Two-electron density-matrix bounds for CrO₄²⁻, (10e, 10o)

The model geometry is Td, with these bond lengths in Å: each Cr–O 1.65. H is the Coulomb Hamiltonian of 10 electrons in the 10 natural orbitals of a ¹A₁ CASSCF/def2-SVP solution, with 24 inner orbitals (11 a₁, 1 a₂, 6 b₁, 6 b₂) kept full. This finite model is defined by its integrals in double precision, and its lower bounds say nothing about the continuum.

Orbitals (C2v labels; main atomic weights):
1 (a₁), 2 (a₂): π(Cr–O); O 2p 66%, Cr 3d 34%
3 (a₁): σ(Cr–O); O 2p 58%, Cr 3d 40%
4 (b₂): σ(Cr–O1, Cr–O2); O1/O2 2p 54%, Cr 3d 40%
5 (b₁): σ(Cr–O3, Cr–O4); O3/O4 2p 54%, Cr 3d 40%
6 (a₁): σ*(Cr–O); Cr 3d 51%, O 2p 40%
7 (b₁): σ*(Cr–O3, Cr–O4); Cr 3d 51%, O3/O4 2p 34%
8 (b₂): σ*(Cr–O1, Cr–O2); Cr 3d 51%, O1/O2 2p 34%
9 (a₁), 10 (a₂): π*(Cr–O); Cr 3d 64%, O 2p 32%

The determinant Φ with occupations |2222200000⟩ lies at −1341.9419 hartree. E is H's lowest singlet eigenvalue, in millihartree (mEh) from there, and −E will be called the correlation energy. How closely does each positivity condition bound E, and what does it forbid?

Energy bounds are rounded outwards (lower ones down, upper ones up). The gaps and percentages that follow come from the printed numbers, and are rounded down where marked ≥.

⟨H⟩ is linear in the one- and two-electron density matrices (the moments), so its minimum under conditions that every state obeys is a lower bound, here certified in interval arithmetic. The minimizing moments are called the optimum. With annihilators a, occupations n = a†a and their total N, ⟨B†B⟩ ≥ 0 for any linear combination B of monomials aa (D), a†a† (Q) or a†a (G). For aaa (T1) or a†aa (T2), the three-electron terms cancel in ⟨B†B + BB†⟩ ≥ 0. The moments are spin-invariant, and obey the sum rules ⟨X(N − 10)⟩ = ⟨XS_z⟩ = 0 for X = 1 or a†a. So the 10 electrons form 15 singlet and 30 triplet pairs, as do the 10 holes. The 722 distinct moments fill blocks of these sizes.
operators | A₁ | A₂ | B₁ | B₂
D, Q, spin 0 | 19 | 12 | 12 | 12
D, Q, spin 1 | 9 | 12 | 12 | 12
G, spin 0 | 28 | 24 | 24 | 24
G, spin 1 | 28 | 24 | 24 | 24
T1, spin 1/2 | 84 | 82 | 82 | 82
T1, spin 3/2 | 24 | 32 | 32 | 32
T2, spin 1/2 | 256 | 248 | 248 | 248
T2, spin 3/2 | 108 | 114 | 114 | 114

H couples Φ by V = 215 mEh to a function with occupations |2212111000⟩ that lies Δ = 1165 above it, so those two alone reach about Δ/2 − √(V² + Δ²/4) = −38. Full CI (4,956 ¹A₁ functions) gives a state Ψ with the leading weights |2222200000⟩ 0.847, |2212111000⟩ 0.011, |2211210100⟩ 0.011, |2222002000⟩ 0.011, |2220200200⟩ 0.011, |2112210001⟩ 0.010 and occupations 1.943, 1.943, 1.924, 1.924, 1.924, 0.076, 0.076, 0.076, 0.057, 0.057. Ψ proves E ≤ −261.22 and is numerically exact, so a lower bound's gap to that is its own slack. Among cheaper upper bounds, CISD (99 functions) gives −213, CISDT (527 functions) gives −226 and CISDTQ (1,699 functions) gives −249.7.

In the ladder, Pauli caps each spin orbital at one electron. An eigenvalue is the least value of a condition's mean square over B with coefficients of norm 1, and the last column has those below −10⁻⁵ of the next two conditions, at each optimum.
conditions | E ≥ | gap | gap over −E | seconds | eigenvalues
D | −3651 | 3389.78 | 1298% | 0.1 | Q −1.4, G −5.7
D+Pauli | −3649 | 3387.78 | 1297% | 0.2 | Q −1.0, G −4.5
DQ | −3148 | 2886.78 | 1105% | 0.2 | G −4.0, T1 −0.50
DG | −289.1 | 27.88 | 11% | 0.3 | Q −0.075, T1 −0.059
DQG | −284.0 | 22.78 | 8.7% | 0.3 | T1 −0.0085, T2 −0.014
DQG+T1 | −277.43 | 16.21 | 6.2% | 1 | T2 −0.0043
DQG+T2 | −264.10 | 2.88 | 1.1% | 7.9 | –
DQG+T1+T2 | −264.10 | 2.88 | 1.1% | 8.5 | –

D alone lets orbital 1 [π(Cr–O)] hold 2.37 electrons, and Pauli closes 0.1% of the D gap.

The D+Pauli optimum violates Q, for example on orbitals 1, 2 [π(Cr–O)]. Take B₁ = a†₂↑a†₂↓ and B₂ = a†₁↑a†₁↓.
rounded mean of | Ψ | D+Pauli
B₁†B₁ = (1−n₂↑)(1−n₂↓) = 1 − n₂↑ − n₂↓ + n₂↑n₂↓ | 0.007 | −0.192
B₂†B₂ = (1−n₁↑)(1−n₁↓) = 1 − n₁↑ − n₁↓ + n₁↑n₁↓ | 0.007 | −0.192
B₁†B₂ = a₂↓a₂↑a†₁↑a†₁↓ = a†₁↑a†₁↓a₂↓a₂↑ | 0.002 | −0.774
The last column's −0.192 for B₁ is already impossible, and the cross term makes it worse. For B = B₁ + B₂, ⟨B†B⟩ = −0.192 − 0.192 − 2×0.774 = −1.932, against 0.018 in Ψ. In all, Q closes 15% of the D+Pauli gap. Imposing this 2×2 block alone gives E ≥ −3638, or 2.2% of the gain from Q. All of Q on these 2 orbitals gives E ≥ −3638, or 2.2% of that gain.

The DQ optimum violates G, for example on orbitals 1, 2 [π(Cr–O)] and 9, 10 [π*(Cr–O)]. Take B₁ = a†₁↑a₉↑ and B₂ = a†₂↓a₁₀↓.
rounded mean of | Ψ | DQ
B₁†B₁ = (1−n₁↑)n₉↑ = n₉↑ − n₁↑n₉↑ | 0.026 | −0.146
B₂†B₂ = (1−n₂↓)n₁₀↓ = n₁₀↓ − n₂↓n₁₀↓ | 0.026 | −0.146
B₁†B₂ = a†₉↑a₁↑a†₂↓a₁₀↓ = −a†₂↓a†₉↑a₁₀↓a₁↑ | 0.019 | −1.206
The last column's −0.146 for B₁ is already impossible, and the cross term makes it worse. For B = B₁ + B₂, ⟨B†B⟩ = −0.146 − 0.146 − 2×1.206 = −2.704, against 0.090 in Ψ. In all, G closes 99.2% of the DQ gap. Imposing this 2×2 block alone gives E ≥ −3141, or 0.2% of the gain from G. All of G on these 4 orbitals gives E ≥ −3084, or 2.2% of that gain.

The DG optimum violates Q, for example on orbitals 4 [σ(Cr–O1, Cr–O2)], 5 [σ(Cr–O3, Cr–O4)] and 7 [σ*(Cr–O3, Cr–O4)]. Take B₁ = a†₇↑a†₇↓, B₂ = a†₅↑a†₅↓ and B₃ = a†₄↑a†₄↓.
rounded mean of | Ψ | DG
B₁†B₁ = (1−n₇↑)(1−n₇↓) = 1 − n₇↑ − n₇↓ + n₇↑n₇↓ | 0.940 | 0.938
B₂†B₂ = (1−n₅↑)(1−n₅↓) = 1 − n₅↑ − n₅↓ + n₅↑n₅↓ | 0.016 | 0.018
B₃†B₃ = (1−n₄↑)(1−n₄↓) = 1 − n₄↑ − n₄↓ + n₄↑n₄↓ | 0.016 | 0.018
B₁†B₂ = a₇↓a₇↑a†₅↑a†₅↓ = a†₅↑a†₅↓a₇↓a₇↑ | −0.113 | −0.140
B₁†B₃ = a₇↓a₇↑a†₄↑a†₄↓ = a†₄↑a†₄↓a₇↓a₇↑ | −0.004 | −0.018
B₂†B₃ = a₅↓a₅↑a†₄↑a†₄↓ = a†₄↑a†₄↓a₅↓a₅↑ | 0.002 | −0.020
For B = B₁ + 4B₂ + 3B₃, the last column gives ⟨B†B⟩ = 0.938 + 16×0.018 + 9×0.018 − 8×0.140 − 6×0.018 − 24×0.020 = −0.320, against 0.460 in Ψ. In all, Q closes 18% of the DG gap. Imposing this 3×3 block alone gives E ≥ −288.8, or 5.9% of the gain from Q. All of Q on these 3 orbitals gives E ≥ −288.6, or 9.8% of that gain.

The DQG optimum violates T1, for example on orbitals 3 [σ(Cr–O)], 5 [σ(Cr–O3, Cr–O4)] and 7 [σ*(Cr–O3, Cr–O4)]. Take B₁ = a₇↑a₃↓a₃↑ and B₂ = a₇↑a₅↓a₅↑ (braces are anticommutators).
rounded mean of | Ψ | DQG
{B₁†, B₁} = n₃↑n₃↓n₇↑ + (1−n₃↑)(1−n₃↓)(1−n₇↑) = 1 − n₃↑ − n₃↓ − n₇↑ + n₃↑n₃↓ + n₃↑n₇↑ + n₃↓n₇↑ | 0.0363 | 0.0319
{B₂†, B₂} = n₅↑n₅↓n₇↑ + (1−n₅↑)(1−n₅↓)(1−n₇↑) | 0.0029 | −0.0001
{B₁†, B₂} = [n₇↑ + (1−n₇↑)]a†₃↑a†₃↓a₅↓a₅↑ = a†₃↑a†₃↓a₅↓a₅↑ | 0.0059 | 0.0104
The last column's −0.0001 for B₂ is already impossible, and the cross term makes it worse. For B = B₁ − 2B₂, ⟨B†B + BB†⟩ = 0.0319 − 4×0.0001 − 4×0.0104 = −0.0101, against 0.0243 in Ψ. In all, T1 closes 29% of the DQG gap. Imposing this 2×2 block alone gains next to nothing. All of T1 on these 3 orbitals gains next to nothing.

The DQG optimum violates T2, for example on orbitals 5 [σ(Cr–O3, Cr–O4)], 6 [σ*(Cr–O)] and 7 [σ*(Cr–O3, Cr–O4)]. Take B₁ = a†₇↓a₆↑a₅↑ and B₂ = a†₆↓a₇↑a₅↑.
rounded mean of | Ψ | DQG
{B₁†, B₁} = n₅↑n₆↑(1−n₇↓) + (1−n₅↑)(1−n₆↑)n₇↓ = n₇↓ + n₅↑n₆↑ − n₅↑n₇↓ − n₆↑n₇↓ | 0.0412 | 0.0419
{B₂†, B₂} = n₅↑(1−n₆↓)n₇↑ + (1−n₅↑)n₆↓(1−n₇↑) | 0.0038 | −0.0009
{B₁†, B₂} = −[n₅↑ + (1−n₅↑)]a†₆↑a†₆↓a₇↓a₇↑ = −a†₆↑a†₆↓a₇↓a₇↑ | −0.0059 | −0.0105
The last column's −0.0009 for B₂ is already impossible, and the cross term makes it worse. For B = B₁ + 3B₂, ⟨B†B + BB†⟩ = 0.0419 − 9×0.0009 − 6×0.0105 = −0.0292, against 0.0400 in Ψ. In all, T2 closes 87% of the DQG gap. Imposing this 2×2 block alone gains next to nothing. All of T2 on these 3 orbitals gains next to nothing.

T2 closes 82% of the DQG+T1 gap. Its eigenvalue −0.0043 at that optimum belongs to B = 0.40 n₇↑a₅↑ + 0.24 a†₇↓a₇↑a₅↓ + 0.22 n₆↑a₅↑ + 0.20 a†₇↑a₁₀↑a₂↑ + 0.18 a†₆↑a₇↑a₃↑ + …

The optima's moments, here and above, are uncertified. In this selection, n with no arrow counts both spins, and S is an orbital's spin.
rounded mean of | Ψ | DQG+T1+T2 | DQG+T1 | DQG | DQ
n₁, n₂ | 1.943 | 1.941 | 1.935 | 1.935 | 1.000
n₃, n₄, n₅ | 1.924 | 1.921 | 1.911 | 1.908 | 1.000
n₆, n₇, n₈ | 0.076 | 0.079 | 0.087 | 0.091 | 1.000
n₉, n₁₀ | 0.057 | 0.059 | 0.067 | 0.067 | 1.000
a†₈↑a†₈↓a₄↓a₄↑ | −0.113 | −0.115 | −0.123 | −0.134 | 0.000
a†₆↑a†₆↓a₃↓a₃↑ | −0.091 | −0.092 | −0.093 | −0.079 | 0.000
a†₉↑a†₉↓a₁↓a₁↑ | −0.071 | −0.073 | −0.080 | −0.082 | 0.000
S₁·S₉ | −0.027 | −0.027 | −0.030 | −0.030 | 0.484
S₃·S₆ | −0.023 | −0.022 | −0.024 | −0.024 | 0.069

So −264.10 ≤ E ≤ −261.22. CISD provably holds at least 213/284.0 ≥ 75.0% of the correlation energy by DQG, and 213/264.10 ≥ 80.6% by DQG+T1+T2.